Ising trigonal bipyramid of five spins with a mode that reaches three spins

With Pauli matrices X, Y, Z, and no cut-off on the quanta, whose energy is the unit,
H = h + a†a + gV(a + a†), g = 0.6,
h = 0.5(X₁ + X₂ + X₃ + X₄ + X₅) − 0.25(Z₁Z₂ + Z₁Z₃ + Z₁Z₄ + Z₁Z₅ + Z₂Z₃ + Z₂Z₄ + Z₂Z₅ + Z₃Z₄ + Z₃Z₅),
V = Z₂ + Z₃ + Z₅.
Enclose the lowest energy E.

Bounds are rounded outwards (lower ones down, upper ones up). Gaps come from the printed numbers.

h has the lowest level −3.050. With |A|² = A†A, dropping |a + gV|² leaves h − 0.36V² ≥ −5.945, where
V² = 3 + 2(Z₂Z₃ + Z₂Z₅ + Z₃Z₅).
The bound ignores the commutators
C = [h, V] = −i(Y₂ + Y₃ + Y₅),
D = [V, C] = −2(X₂ + X₃ + X₅),
C†C = 3 + 2(Y₂Y₃ + Y₂Y₅ + Y₃Y₅).

Eigenstates have ⟨[H, Va]⟩ = ⟨(C − V)a − gV²⟩ = 0. Adding cg times this and its adjoint turns the square into |a + g(1 − c)V − gcC|², and leaves h − g²[(1 + c²)V² − c(1 − c)D + c²C†C]. Its lowest level, a lower bound on E for any c, is at least −5.936 at c = 0.02, −5.933 at 0.03, −5.930 at 0.05, −5.941 at 0.1 and −5.975 at 0.15 (near the best of eleven values tried, 20 ms in all). For c = 0.05 the operator is
h − 0.3609V² + 0.0171D − 0.0009C†C = −1.0854 + 0.5(X₁ + X₄) + 0.4658(X₂ + X₃ + X₅) − 0.25(Z₁Z₂ + Z₁Z₃ + Z₁Z₄ + Z₁Z₅ + Z₂Z₄ + Z₃Z₄) − 0.0018(Y₂Y₃ + Y₂Y₅ + Y₃Y₅) − 0.9718(Z₂Z₃ + Z₂Z₅ + Z₃Z₅).

The adiabatic bound works with the coordinate q = (a + a†)/2 instead. The zero-point energy of an oscillator of frequency κ gives a†a ≥ (1 − κ²)q² − (1 − κ)/2, and what is left can be minimized at each q. The lowest level of h + 1.2qV is concave in q, so it lies above its chords, and its slope is at most 3.6 in size. At q = 0, ±0.4, …, ±2.4 it is at least −3.051, −4.247, −5.612, −7.009, −8.421, −9.841, −11.266. With κ = 0.1 the worst piece is −2.741 − 3.55q + 0.99q² − 0.45, at q ≈ 1.793, so E ≥ −6.374. A finer and wider grid gives −6.373 at κ = 0.1, and a coherent state at q = 1.8 gives E ≤ −5.889.

Ritz gives −4.173 with 1 quantum, −4.846 with 2, −5.533 with 4, −5.875 with 8 and −5.8951164 with 16. From below, E ≥ x if every 32×32 pivot Fₙ = h + n − x − (n + 1)g²VFₙ₊₁⁻¹V is positive, where a completed square shows Fₙ ≥ n/2 for large n. With that and Ritz at 31 quanta, E is in [−5.8951170, −5.8951169] (80 ms). Relative to the shift from h's level (≈ 2.85) the gaps are 1.8% (square), 1.2% (commutator) and 17% (adiabatic).

uncertified means | h | V² | D | C†C
lowest level at c = 0 | −2.83 | 8.66 | 1.49 | 2.46
at c = 0.05 | −2.81 | 8.71 | 1.37 | 2.51
Ritz state, with ⟨a†a⟩ ≈ 3.1 | −2.75 | 8.81 | 1.04 | 2.99

As g varies, with the lower bounds on the left:
g | square | commutator (c) | adiabatic (κ) | E | coherent state
0.15 | −3.203 | −3.197 (0.15) | −3.403 (0.6) | [−3.178, −3.177] | −3.120
0.3 | −3.699 | −3.684 (0.1) | −4.028 (0.3) | [−3.637, −3.636] | −3.607
0.45 | −4.604 | −4.588 (0.1) | −4.995 (0.15) | [−4.541, −4.540] | −4.530
0.6 | −5.945 | −5.930 (0.05) | −6.373 (0.1) | [−5.896, −5.895] | −5.889
0.9 | −9.912 | −9.903 (0.03) | −10.375 (0.05) | [−9.883, −9.882] | −9.881
1.2 | −15.544 | −15.539 (0.02) | −16.026 (0) | [−15.526, −15.525] | −15.516